Proving the ground-state spin of ions of spin 1/2 and 1 joined by two ligands at 90° as the hopping varies

The cluster has seven orbitals and 11 electrons, with model parameters in eV:
- ion A: orbital d₁ at ε = −2; U = 4
- ligands L and M: orbitals x and y at ε = −6; U = 4, J = 1.2
- ion B: orbitals d₁ and d₂ at ε = −4.4; U = 4, J = 0.8
Each atom has Σ εᵢnᵢ + U Σ nᵢ↑nᵢ↓, plus Kanamori's (U − 5J/2)nᵢnⱼ − 2J Sᵢ·Sⱼ + J(c†ᵢ↑c†ᵢ↓cⱼ↓cⱼ↑ + h.c.) for each pair of its orbitals. The hopping −t Σσ (c†ᵢσ cⱼσ + h.c.) has t = 1.06 for A(d₁)–L(x), A(d₁)–L(y), B(d₁)–L(y), A(d₁)–M(x), A(d₁)–M(y) and B(d₁)–M(y); t = −1.06 for B(d₁)–L(x) and B(d₁)–M(x).

Let H(λ) be this Hamiltonian with every hopping multiplied by λ. E(S) is the finite model's lowest energy with 11 electrons and total spin S. Which spin is lowest at each point of 0.6 ≤ λ ≤ 1.2?

Lower bounds are rounded down, intervals where the spin is proved are rounded inwards, and those that contain a crossing outwards. Percentages come from the printed intervals.

Values on a grid prove nothing in between, but each E is a minimum of functions linear in λ, and so is concave. It therefore lies above the chord through any two lower bounds, between their points, and below the straight line ⟨H(λ)⟩ of any one trial state, whose slope is that state's hopping energy per unit λ. The lower bounds below come from verified Cholesky factorizations (the numbers of multiplets are 112 for S = 1/2 and 35 for S = 3/2; 0.06 s in all), and the lines from the lowest state at each point, rounded upwards.

λ | E(1/2) ≥ | line above E(1/2) | E(3/2) ≥ | line above E(3/2)
0.6 | −34.4098 | −32.4657 − 3.24λ | −34.4293 | −32.443 − 3.3103λ
0.8 | −35.0923 | −32.2468 − 3.5567λ | −35.1264 | −32.2222 − 3.6301λ
0.9 | −35.4535 | −32.1567 − 3.663λ | −35.4949 | −32.1337 − 3.7345λ
0.95 | −35.6566 | −30.3087 − 5.6293λ | −35.6827 | −32.0941 − 3.7774λ
0.964 | −35.7355 | −30.2958 − 5.6427λ | −35.7357 | −32.0835 − 3.7884λ
1.2 | −37.0899 | −30.1041 − 5.8213λ | −36.6479 | −31.9323 − 3.9295λ

The lines above E(3/2) from λ = 0.6 and 0.8 meet at λ ≈ 0.69043, at a height of −34.7285. The rival chord, under E(1/2), is at −34.7184 there and clears both ends too, so S = 3/2 on that whole interval. Between λ = 1.2 and 0.964, the chord under E(3/2) minus the line −30.1041 − 5.8213λ above E(1/2) goes from 0.44176 to −0.0198668, which gives S = 1/2 from 1.2 down to 0.975. The points were chosen one at a time, each near the middle of a long stretch that was still open. Using every interval's chords and the lines from its two ends, they decide this much:

point added | proved | share of the range left open
0.6 and 1.2 | S = 3/2 on (0.6, 0.616); S = 1/2 on (0.992, 1.2) | 63%
0.8 | S = 3/2 on (0.6, 0.824); S = 1/2 on (0.982, 1.2) | 26%
0.9 | S = 3/2 on (0.6, 0.923); S = 1/2 on (0.977, 1.2) | 9.0%
0.95 | S = 3/2 on (0.6, 0.9633); S = 1/2 on (0.9648, 1.2) | 0.25%
0.964 | S = 3/2 on (0.6, 0.964); S = 1/2 on (0.9642, 1.2) | 0.033%

The quartet and the doublet cross somewhere in 0.9640 ≤ λ ≤ 0.9642. At λ = 0.964 their lines' slopes are −3.7884 and −5.6427, so raising λ favours the doublet.